Classical Heisenberg spins on the cubic lattice of linked octahedra, with J₁, J₂, J₃, J₄ and J₅

The infinite cubic lattice of linked octahedra consists of the integer points (x, y, z) with exactly two coordinates divisible by 3, with metric R² = x² + y² + z². Each site has a classical unit vector S in three dimensions, and H = Σ J Sᵢ·Sⱼ, counting each pair once, with couplings labelled by symmetry class.

class | R² | example | pairs per site
1 | 1 | (1,0,0) to (2,0,0) | 1/2
2 | 2 | (1,0,0) to (0,1,0) | 2
3 | 4 | (−1,0,0) to (1,0,0) | 1/2
4 | 5 | (2,0,0) to (0,1,0) | 4
5 | 8 | (2,0,0) to (0,2,0) | 2

Bound the ground-state energy per site, E₀, for (J₁, J₂, J₃, J₄, J₅) = (3, −3, 3, −3, 1), (6, 3, 1, 1, −1), (−6, 6, 4, 4, −3) and (4, −1, 1, −1, 1).

Decimal bounds are rounded outwards (lower ones down, upper ones up). The field that saturates the spins is rounded up, and gaps come from the printed bounds.

The Luttinger–Tisza method relaxes |S| = 1 on every site to ⟨|S|²⟩ = 1 on average. The energy is then a quadratic form in Fourier modes, so E₀ ≥ min λ(k), where λ is the lowest eigenvalue of Λ = ½ Σ J e^(ik·r), summed over the separations r from one sublattice to another. Here k·r = ux + vy + wz, and the sublattices are those of (0,0,1), (0,1,0), (1,0,0), (0,0,2), (0,2,0) and (2,0,0). The nonzero upper entries are
Λ₁₂ = (1/2)J₂ e^(i(v−w)) + (1/2)J₄(e^(i(v+2w)) + e^(i(−2v−w))) + (1/2)J₅ e^(i(−2v+2w))
Λ₁₃ = (1/2)J₂ e^(i(u−w)) + (1/2)J₄(e^(i(u+2w)) + e^(i(−2u−w))) + (1/2)J₅ e^(i(−2u+2w))
Λ₁₄ = (1/2)J₁ e^(iw) + (1/2)J₃ e^(−2iw)
Λ₁₅ = Λ₂₄ = (1/2)J₂ e^(i(−v−w)) + (1/2)J₄(e^(i(2v−w)) + e^(i(−v+2w))) + (1/2)J₅ e^(i(2v+2w))
Λ₁₆ = Λ₃₄ = (1/2)J₂ e^(i(−u−w)) + (1/2)J₄(e^(i(2u−w)) + e^(i(−u+2w))) + (1/2)J₅ e^(i(2u+2w))
Λ₂₃ = (1/2)J₂ e^(i(u−v)) + (1/2)J₄(e^(i(u+2v)) + e^(i(−2u−v))) + (1/2)J₅ e^(i(−2u+2v))
Λ₂₅ = (1/2)J₁ e^(iv) + (1/2)J₃ e^(−2iv)
Λ₂₆ = Λ₃₅ = (1/2)J₂ e^(i(−u−v)) + (1/2)J₄(e^(i(2u−v)) + e^(i(−u+2v))) + (1/2)J₅ e^(i(2u+2v))
Λ₃₆ = (1/2)J₁ e^(iu) + (1/2)J₃ e^(−2iu)
Λ₄₅ = (1/2)J₂ e^(i(−v+w)) + (1/2)J₄(e^(i(2v+w)) + e^(i(−v−2w))) + (1/2)J₅ e^(i(2v−2w))
Λ₄₆ = (1/2)J₂ e^(i(−u+w)) + (1/2)J₄(e^(i(2u+w)) + e^(i(−u−2w))) + (1/2)J₅ e^(i(2u−2w))
Λ₅₆ = (1/2)J₂ e^(i(−u+v)) + (1/2)J₄(e^(i(2u+v)) + e^(i(−u−2v))) + (1/2)J₅ e^(i(2u−2v))

Symmetric points of the zone, with some exact eigenvalues, are:
k₁ = (0°, 0°, 0°): (J₁ − 2J₂ + J₃ − 4J₄ − 2J₅)/2 (×2), (−J₁ − J₃)/2 (×3), (J₁ + 4J₂ + J₃ + 8J₄ + 4J₅)/2
k₂ = (60°, 0°, 0°): (J₁ − 2J₂ + J₃ − 4J₄ − 2J₅)/2, (−J₁ − J₃)/2 (×2), (J₁ − J₃)/2, and two more
k₃ = (60°, 60°, 0°): (−J₁ − J₃)/2, (J₁ − J₃)/2 (×2), (J₃ + 4J₄ − J₁ − 2J₂ − 2J₅)/2, and two more
k₄ = (60°, 60°, 60°): (J₁ − J₃)/2 (×3), (4J₂ + J₃ + 4J₅ − J₁ − 8J₄)/2, (J₃ + 4J₄ − J₁ − 2J₂ − 2J₅)/2 (×2)

For (3, −3, 3, −3, 1), in terms of each class's mean C = ⟨Sᵢ·Sⱼ⟩, the energy per site is E = (3/2)C₁ − 6C₂ + (3/2)C₃ − 12C₄ + 2C₅ ≥ −23. A squared sum of the spins a, b, c, … of a cluster is never negative, and averaging it over the cluster's symmetry images constrains these means. Brackets give the classes of its pairs. Elaborate squares can do better than simple ones, but are listed only where they match the best bound from λ.
On the triangle a (1,0,0), b (2,0,0), c (0,1,0) [ab in class 1; ac in 2; bc in 4], ⟨|a + b − 2c|²⟩ = 6 + 2C₁ − 4C₂ − 4C₄, so L₁ = 3 + C₁ − 2C₂ − 2C₄ ≥ 0.
On the triangle a (2,0,0), b (0,2,0), c (0,0,1) [ac, bc in 4; ab in 5], ⟨|a + b − 2c|²⟩ = 6 − 8C₄ + 2C₅, so L₂ = 3 − 4C₄ + C₅ ≥ 0.
On the square a (0,−1,0), b (−1,0,0), c (1,0,0), d (0,1,0) [ab, ac, bd, cd in 2; ad, bc in 3], ⟨|b + c − a − d|²⟩ = 4 − 8C₂ + 4C₃, so L₃ = 1 − 2C₂ + C₃ ≥ 0. So E + 13 = (3/2)L₁ + 2L₂ + (3/2)L₃ + (1 − C₄) ≥ 0.
In floating point, λ = −13, −8.6847, −4, −4 at the symmetric points. The least found is −13, at k₁.
Collinear spins at azimuth k·r + φ on the site at r (one φ for each sublattice), with k = (0°, 0°, 0°), φ = (0°, 0°, 0°, 0°, 0°, 0°), all at polar angle 90° (as whenever none is given), have C = (1, 1, 1, 1, 1) and E = −13. So E₀ = −13. Relative to the size of the upper bound, the gaps were 77% (bonds) and 0 (squares).

For (6, 3, 1, 1, −1), E = 3C₁ + 6C₂ + (1/2)C₃ + 4C₄ − 2C₅ ≥ −31/2.
On the tetrahedron a (1,0,0), b (2,0,0), c (0,2,0), d (0,0,2) [ab in 1; ac, ad in 4; bc, bd, cd in 5], L₄ = ⟨|a + 2b − c − d|²⟩ = 7 + 4C₁ − 4C₄ − 6C₅ ≥ 0.
On the tetrahedron a (1,0,0), b (2,0,0), c (0,1,0), d (0,0,1) [ab in 1; ac, ad, cd in 2; bc, bd in 4], ⟨|a + b + c + d|²⟩ = 4 + 2C₁ + 6C₂ + 4C₄, so L₅ = 2 + C₁ + 3C₂ + 2C₄ ≥ 0.
On a (0,−1,0), b (−1,0,0), c (1,0,0), d (0,1,0), e (0,0,1) [ab, ac, ae, bd, be, cd, ce, de in 2; ad, bc in 3], L₆ = ⟨|a + b + c + d + e|²⟩ = 5 + 16C₂ + 4C₃ ≥ 0.
On a (0,−1,0), b (1,0,0), c (2,0,0), d (0,1,0), e (0,0,1) [bc in 1; ab, ae, bd, be, de in 2; ad in 3; ac, cd, ce in 4], ⟨|a + b + 2c + d + e|²⟩ = 8 + 4C₁ + 10C₂ + 2C₃ + 12C₄, so L₇ = 4 + 2C₁ + 5C₂ + C₃ + 6C₄ ≥ 0. So E + 1079/168 = (5/21)L₄ + (25/21)L₅ + (1/56)L₆ + (3/7)L₇ + (4/7)(1 − C₅) ≥ 0.
Here λ = −7/2, −5.0498, −5.9031, −5/2 at the symmetric points. The least found is −5.9031, at k₃. A grid of N steps along each reciprocal period misses at most B(2π/N)²/8, where B sums bounds on Λ's second derivatives in those phases. With B = 29/3, the grids N = 8, 64, 8192 (refined only where needed, in interval arithmetic) each have the least λ = −5.9031, and so prove E₀ ≥ −6.65, −5.915, −5.9032, in 2 s.
Collinear spins with k = (60°, 60°, 0°), φ = (0°, 120°, 120°, 0°, −120°, −120°) have C = (−1/3, −1/3, 1, −1/3, 1) and E = −35/6. Noncoplanar spins, optimized in the 24-site cell with periods (3,3,3), (3,−3,3), (−3,3,3) (directions not listed), have C = (−0.4685, −0.2576, 1, −0.3671, 0.9918) and E ≤ −5.9031. So −5.9032 ≤ E₀ ≤ −5.9031. The gaps were 163% (bonds), 8.8% (squares) and 0.0017% (Luttinger–Tisza, all from the grid and rounding). The lower bound used only ⟨|S|²⟩ = 1, so it holds for every mode. The uniform mode has eigenvalue 23/2, so at magnetization M, E ≥ −5.9032 + 17.4032M², and a field h ≥ 34.81, which adds −hM, saturates the spins.

For (−6, 6, 4, 4, −3), E = −3C₁ + 12C₂ + 2C₃ + 16C₄ − 6C₅ ≥ −39.
On the sites of L₄, L₈ = ⟨|a − 2b + c + d|²⟩ = 7 − 4C₁ + 4C₄ − 6C₅ ≥ 0.
On a (0,0,−1), b (0,−1,0), c (1,0,0), d (2,0,0), e (0,1,0), f (0,0,1) [cd in 1; ab, ac, ae, bc, bf, ce, cf, ef in 2; af, be in 3; ad, bd, de, df in 4], ⟨|a + b + c + d + e + f|²⟩ = 6 + 2C₁ + 16C₂ + 4C₃ + 8C₄, so L₉ = 3 + C₁ + 8C₂ + 2C₃ + 4C₄ ≥ 0.
On a (1,0,0), b (2,0,0), c (0,1,0), d (0,2,0) [ab, cd in 1; ac in 2; ad, bc in 4; bd in 5], ⟨|a − b − c + d|²⟩ = 4 − 4C₁ − 2C₂ + 4C₄ − 2C₅, so L₁₀ = 2 − 2C₁ − C₂ + 2C₄ − C₅ ≥ 0.
On a (1,0,0), b (0,1,0), c (3,1,0), d (0,2,0), e (3,2,0) [bd, ce in 1; ab in 2; ac, ad in 4; ae in 5; bc, de in a further class 6, with R² = 9; be, cd in a further class 7, with R² = 10], ⟨|2a + b + c + d − e|²⟩ = 8 + 4C₂ + 8C₄ − 4C₅, so L₁₁ = 2 + C₂ + 2C₄ − C₅ ≥ 0. So E + 95/6 = (1/6)L₈ + (4/3)L₉ + (11/6)L₁₀ + (19/6)L₁₁ + (2/3)(1 − C₃) ≥ 0.
Here λ = −12, −12, −13.2377, −5 at the symmetric points. The least found is −13.2377, at k₃. With B = 29, the grids N = 8, 64, 8192 each have the least λ = −13.2377, and so prove E₀ ≥ −15.5, −13.273, −13.2378, in 7 s.
Collinear spins with k = (60°, 60°, 0°), φ = (0°, 120°, 120°, 0°, −120°, −120°) have C = (−1/3, −1/3, 1, −1/3, 1) and E = −37/3. Coplanar spins with k = (60°, 60°, 0°), φ = (0°, 120°, 120°, 0°, −120°, −120°) and polar angles (90°, 48.6°, 131.4°, 90°, 48.6°, 131.4°) have C = (0.24978, −0.45830, 1, −1/3, 0.54185) and E ≤ −12.8333. Noncoplanar spins, optimized in the 24-site cell with periods (3,3,3), (3,−3,3), (−3,3,3) (directions not listed), have C = (0.03937, −0.46640, 1, −0.24016, 0.94672) and E ≤ −13.2377. So −13.2378 ≤ E₀ ≤ −13.2377. The gaps were 195% (bonds), 20% (squares) and 0.00076% (Luttinger–Tisza, all from the grid and rounding).

For (4, −1, 1, −1, 1), E = 2C₁ − 2C₂ + (1/2)C₃ − 4C₄ + 2C₅ ≥ −21/2.
On the sites of L₁, L₁₂ = ⟨|a + b − c|²⟩ = 3 + 2C₁ − 2C₂ − 2C₄ ≥ 0.
On a (0,−1,0), b (1,0,0), c (2,0,0), d (0,1,0), e (0,0,2) [bc in 1; ab, bd in 2; ad in 3; ac, ae, be, cd, de in 4; ce in 5], ⟨|b + 2c + e − a − d|²⟩ = 8 + 4C₁ − 4C₂ + 2C₃ − 10C₄ + 4C₅, so L₁₃ = 4 + 2C₁ − 2C₂ + C₃ − 5C₄ + 2C₅ ≥ 0.
On (2,0,0), (0,2,0), (0,0,2) [all pairs in class 5], ⟨|a + b + c|²⟩ = 3 + 6C₅, so L₁₄ = 1 + 2C₅ ≥ 0. So E + 25/6 = (1/3)L₁₂ + (2/3)L₁₃ + (1/3)L₁₄ + (1/6)(1 − C₃) ≥ 0.
Here λ = −5/2, −7/2, −7/2, −7/2 at the symmetric points. The least found is −3.6256, at k = (60°, 22.9°, 22.9°). With B = 8, the grids N = 8, 64, 8192 have the least λ = −3.6195, −3.6255, −3.62555, and so prove E₀ ≥ −4.24, −3.6352, −3.6256, in 30 s. The eigenvector there would need |S|² = (0.59, 0.59, 1.82, 0.59, 0.59, 1.82) on the sublattices.
Coplanar spins with k = (44.4°, 44.4°, 75.6°), φ = (0°, 82.1°, −157.9°, 82.1°, −120°, 0°) have C = (−0.92521, −0.33918, 0.35674, 0.40244, −0.47749) and E ≤ −3.5584. Noncoplanar spins, optimized in the 24-site cell with periods (3,0,3), (3,3,−3), (−3,3,3) (directions not listed), have C = (−0.9118, −0.3333, 0.6032, 0.4325, −0.4876) and E ≤ −3.5606. So −3.6256 ≤ E₀ ≤ −3.5606. The gaps were 195% (bonds), 17% (squares) and 1.8% (Luttinger–Tisza).